Lattice gas on the bcc lattice, with a hard core, V₆, V₇ and V₈

The infinite bcc lattice consists of the integer points (x, y, z) with all three coordinates even or all odd, with metric R² = x² + y² + z². Each site has an occupation n = 0 or 1, and H = Σ V nᵢnⱼ, counting each pair once, with couplings labelled by symmetry class. No two particles may form a pair of class 1, 2, 3, 4 or 5.

class | R² | example | pairs per site
1 | 3 | (0,0,0) to (1,1,1) | 4
2 | 4 | (0,0,0) to (2,0,0) | 3
3 | 8 | (0,0,0) to (2,2,0) | 6
4 | 11 | (0,0,0) to (3,1,1) | 12
5 | 12 | (0,0,0) to (2,2,2) | 4
6 | 16 | (0,0,0) to (4,0,0) | 3
7 | 19 | (0,0,0) to (3,3,1) | 12
8 | 20 | (0,0,0) to (4,2,0) | 12

Bound the least energy per site E₀ at each density θ from 0 to close packing, for (V₆, V₇, V₈) = (5, −3, 2) and (−6, 1, 4).

With spatial averages θ = ⟨n⟩ and P = ⟨nᵢnⱼ⟩, the energy per site is E = 3V₆P₆ + 12V₇P₇ + 12V₈P₈. An inequality that holds in every state of a small cluster can be averaged over all the cluster's symmetry images. That makes it a linear constraint on these moments in any configuration, periodic or not. Below, a, b, c, … are the values on a cluster's sites, in order, and brackets give the classes of their pairs. Coexisting domains of two structures attain the chord between their points (θ, E). Kanamori's method proves a chord to be E₀ by writing E minus the chord as a sum of nonnegative terms.

For (5, −3, 2), E = 15P₆ − 36P₇ + 24P₈. A search of periodic cells suggests these structures, with moments (θ, P₆, P₇, P₈):
I: the empty lattice; (0, 0, 0, 0); E = 0
II: particles only at (0,0,0), with periods (3,3,1), (1,−3,3), (−3,1,3) (20-site cell, space group R-3m); (1/20, 0, 1/80, 0); E = −9/20
III: particles only where 6x + 5y + 3z ≡ 0 mod 15 (15-site cell, space group I4/m); (1/15, 0, 1/45, 1/90); E = −8/15

On the 6-site cluster a (2,0,0), b (4,0,0), c (0,2,0), d (0,4,0), e (0,0,2), f (3,3,3), add these lines, whose means follow the arrows:
  2f → 2θ
  −(bf + df) − 2(af + cf + ef) → −8P₇
  ad + bc + be + de → 4P₈
Over 24 allowed states the least sum is 0, so L₁ = θ − 4P₇ + 2P₈ ≥ 0.
Chord I–II is exact, as E + 9θ = 9L₁ + 15P₆ + 6P₈ ≥ 0.
On the 23-site cluster a (1,−1,−1), b (−1,1,−1), c (1,1,−1), d (−2,0,0), e (0,0,0), f (2,0,0), g (−2,2,0), k (0,2,0), l (2,2,0), m (−1,−1,1), o (1,−1,1), p (−1,1,1), r (1,1,1), s (−1,3,1), t (1,3,1), u (−2,0,2), v (0,0,2), w (2,0,2), β (−2,2,2), γ (0,2,2), ζ (2,2,2), η (−1,1,3), κ (1,1,3), add:
  2a − (b + c + d + e + f + g + k + l + m + o + p + r + s + t + u + v + w + β + γ + ζ + η + κ) → −20θ
  bη + cκ + df + gl + ms + ot + uw + βζ → 8P₆
  bw + bζ + cu + cβ + dt + dκ + fs + fη + go + gκ + lm + lη + mζ + oβ + sw + tu − 2(ag + au + aγ + aζ) → 8P₇
  3(gζ + uζ) + bκ + cη + dl + dw + fg + fu + lβ + mt + os + wβ → 16P₈
  dζ + fβ + gw + lu − 2(as + aη) → 0, in a further class 9, with R² = 24
Over 78 allowed states the least sum is −1, so L₂ = 1 − 20θ + 8P₆ + 8P₇ + 16P₈ ≥ 0.
Chord II–III is not proved: E − (−5θ − 2/9) = (85/9)L₁ + (2/9)L₂ + (119/9)P₆ + (14/9)P₈ ≥ 0 falls 1/45 short, at moments (1/18, 0, 1/72, 0) for which no structure was found.
On a (0,0,−2), b (−1,−1,−1), c (1,−1,−1), d (−1,1,−1), e (1,1,−1), f (0,−2,0), g (−2,0,0), k (0,0,0), l (2,0,0), m (0,2,0), o (2,2,0), p (−1,−1,1), r (1,−1,1), s (−1,1,1), t (1,1,1), u (0,0,2), v (2,0,2), w (0,2,2) [138 pairs excluded; au, fm, gl in class 6; bo, bv, bw, cw, dv, op in 7; av, aw, fo, fw, go, gv in 8], the integer N = a+b+c+d+e+f+g+k+l+m+o+p+r+s+t+u+v+w has ⟨N⟩ = 18θ and ⟨N²⟩ = 18θ + 6P₆ + 12P₇ + 12P₈, so (N−1)(N−2) ≥ 0 gives L₃ = 1 − 18θ + 3P₆ + 6P₇ + 6P₈ ≥ 0.
On a (1,1,−1), b (3,1,−1), c (0,0,0), d (4,0,0), e (0,2,0), f (4,2,0), g (1,−1,1), k (3,−1,1), l (1,3,1), m (3,3,1), o (0,0,2), p (4,0,2), r (0,2,2), s (4,2,2), t (1,1,3), u (3,1,3), add:
  c + d + e + f + o + p + r + s → 8θ
  −2(cd + ef + op + rs) → −8P₆
  −(ap + as + bo + br + cm + cu + dl + dt + ek + eu + fg + ft + gs + kr + lp + mo) → −16P₇
  −2(cf + cp + de + do + es + fr + os + pr) → −16P₈
Over 57 allowed states the least sum is 0, so L₄ = θ − P₆ − 2P₇ − 2P₈ ≥ 0.
Also 1/15 − θ = (1/15)L₃ + (1/5)L₄, so III is close-packed.

A linear program at fixed θ also bounds E₀, starting from the range that the one-site moment leaves each term alone (Fréchet's inequalities). The table gives its bound at the θ of II and III as larger clusters are admitted, and the worst gap there, relative to |E| = 8/15 of III.

θ | 1/20 | 1/15 | gap
each term alone (Fréchet) | −9/5 | −12/5 | 350%
plus L on ≤ 6 sites | −9/20 | −3/5 | 13%
plus L on ≤ 16 sites | −9/20 | −3/5 | 13%
plus L on ≤ 18 sites | −9/20 | −8/15 | 0
plus L on ≤ 23 sites | −9/20 | −8/15 | 0

For (−6, 1, 4), E = −18P₆ + 12P₇ + 48P₈. The candidates are:
I: θ = 0, E = 0
IV: particles only at (0,0,0), with periods (4,0,0), (0,4,0), (0,0,4) (16-site cell, space group Pm-3m); (1/16, 1/16, 0, 0); E = −9/8
III: θ = 1/15, E = 4/5

Chord I–IV is exact, as E + 18θ = 18L₄ + 48P₇ + 84P₈ ≥ 0.
On a (0,0,−2), b (2,0,−2), c (−1,1,−1), d (3,1,−1), e (0,−2,0), f (2,−2,0), g (0,2,0), k (2,2,0), l (−1,−1,1), m (3,−1,1), o (−1,1,1), p (3,1,1), r (0,0,2), s (2,0,2), t (0,2,2), u (2,2,2), add:
  c + d + l + m → 4θ
  −2(cd + lm) → −4P₆
  −(am + bl + cf + cs + cu + de + dr + dt + gm + kl + lu + mt) → −12P₇
  at + bu + et + fu − (cp + do + lp + mo) → 0, in class 8
Over 62 allowed states the least sum is 0, so L₅ = θ − P₆ − 3P₇ ≥ 0.
On a (0,0,−2), b (2,0,−2), c (0,2,−2), d (2,2,−2), e (−1,−1,−1), f (1,−1,−1), g (−1,1,−1), k (1,1,−1), l (3,1,−1), m (1,3,−1), o (0,−2,0), p (−2,0,0), r (0,0,0), s (2,0,0), t (0,2,0), u (2,2,0), v (−1,−1,1), w (1,−1,1), β (−1,1,1), γ (1,1,1), ζ (3,1,1), η (1,3,1), κ (0,0,2), ξ (2,0,2), π (0,2,2), ρ (2,2,2), add:
  −2(a + e + f + g + k + o + p + r + s + t + u + v + w + β + γ + κ) → −32θ
  2(aκ + ot + ps) − 2(bξ + cπ + dρ) → 0, in class 6
  2(de + eu + uv + vρ) − (bη + cζ + lπ + mξ) → 4P₇
  2(ou + pu) + bp + co + el + em + oπ + pξ + vζ + vη − 2(bρ + cρ + dξ + dπ) → 4P₈
  do + dp + oρ + pρ − 2(bπ + cξ) → 0, in class 9
Over 127 allowed states the least sum is −2, so L₆ = 1 − 16θ + 2P₇ + 2P₈ ≥ 0.
Chord IV–III is exact, as E − (462θ − 30) = 6L₄ + 12L₅ + 30L₆ ≥ 0.
So at chemical potential μ the ground state has θ = 1/16 for −18 < μ < 462.

The searches whose results were kept took 2 s, with candidate clusters and inequalities already listed.